Dicke model of 20 + 2 qubits with a diamagnetic term

Qubits with Pauli matrices X, Y, Z form groups of N = 20 and 2, and Σₛ sums over group s. They couple to an untruncated mode through q = a + a† and yₛ = ΣₛXᵢ/√Nₛ. In units of a's quantum,
H = a†a + 0.125Σ₁Zᵢ + Σ₂Zᵢ + 0.1q² + 0.4qy₁ + 0.2qy₂.
Enclose the ground energy E over all spin sectors, and ⟨q²⟩.

Bounds are rounded outwards (lower ones down, upper ones up), and product states' energies are rounded up. Gaps come from the printed numbers.

With |A|² = A†A, a†a = |a − a†|²/4 + q²/4 − 1/2, so the commuting coordinates x = (q, y₁, y₂) have the potential xᵀKx/4, with K = [1.4, 0.8, 0.4; 0.8, 0, 0; 0.4, 0, 0]. The qubits' splittings are Δ = 0.25, 2. If each group were an oscillator (Holstein–Primakoff), the squared frequencies would be the eigenvalues of diag(1, 0.25, 2)(K + diag(0, 0.25, 2)), so z³ − 5.4625z² + 5.4575z + 0.31 = 0 and z ≈ −0.0539, 1.40, 4.12. A negative root means that ⟨X⟩ = 0 is unstable at large N, so there is no estimate. A product state with ⟨X⟩ = 0.856, 0.311, and each mode in its best Gaussian state, gives E ≤ −4.9744. Ritz's method on 1488 permutation-symmetric states about ⟨X⟩ = 0 gives E ≤ −5.0105, a gain of C ≈ 0.0361.

From below, subtract |A|²/4 for one operator A on each mode and each qubit, as if the ground state were a Gaussian in x.
For a: A = (a − a†) + 1.161q + 0.684y₁ + 0.131y₂. Its commutator leaves (1.161 − 1)/2 = 0.0805.
For a qubit of group 1: A = −icY + 0.696(X − y₁/√20) + (0.144q + 0.103y₁ − 0.009y₂)/√20. Its own X has the weight 0.696 + (0.103 − 0.696)/20 = 0.66635, so c = 0.25/0.66635 ≈ 0.37518 makes the commutator supply 0.125Z. In the sum over the group, Σ(X − y/√N)² = N − y² and its cross terms cancel, so the group costs 20(c² + 0.696²)/4 ≤ 3.1259.
For a qubit of group 2: A = −icY + 1.455(X − y₂/√2) + (0.171q − 0.061y₁ + 1.448y₂)/√2. Its own X has the weight 1.455 + (1.448 − 1.455)/2 = 1.4515, so c = 2/1.4515 ≈ 1.37788, and the cost is 2(c² + 1.455²)/4 ≤ 2.0078.
Let W's rows be the linear forms in x that end each A. What is left of K is
K + diag(0, 0.696², 1.455²) − WᵀW = [0.002102, 0.001475, 0.001597; 0.001475, 0.00223, −0.000349; 0.001597, −0.000349, 0.003079].
That is positive semidefinite, with the nonzero pivots 0.0021, 0.0012, 5.8e-5, so E ≥ 0.0805 − 3.1259 − 2.0078 = −5.0532.

With more digits, and with parts of W left out:
restriction | lower bound | gap/C | time
no x in the mode's A (adiabatic) | −5.567 | 15 | 10 ms
W diagonal | −5.977 | 27 | 10 ms
no q in the qubits' A | −5.070 | 1.6 | 10 ms
no y in the mode's A | −5.521 | 14 | 10 ms
no restriction | −5.0487 | 1.1 | 10 ms

Re-optimized squares give H + 0.05q² ≥ −4.7962 and H − 0.05q² ≥ −5.4161. Subtracting E ≤ −5.0105 and dividing shows 4.286 ≤ ⟨q²⟩ ≤ 8.112 in the ground state, where a's vacuum has 1.

With one thing changed, and C taken afresh in each row:
change | product state's ⟨X⟩ | its energy | oscillator estimate | E | gap/C
mode–qubit couplings × 0.25 | 0, 0 | −4.4083920 | −4.4151785 | [−4.4151681, −4.4151670] | 1.6e-4
× 0.5 | 0, 0 | −4.408392 | −4.439199 | [−4.438879, −4.438839] | 0.0013
× 0.75 | 0.338, 0.071 | −4.4130 | unstable | [−4.5102, −4.5059] | 0.046
× 1.5 | 0.976, 0.66 | −7.957 | unstable | [−8.004, −7.976] | 1.5
× 2 | 0.993, 0.852 | −12.878 | unstable | [−12.912, −12.888] | 2.4
each N × 4 | 0.856, 0.311 | −20.172 | unstable | [−20.245, −20.207] | 1.1
each N × 20 | 0.856, 0.311 | −101.229 | unstable | [−101.301, −101.263] | 1.1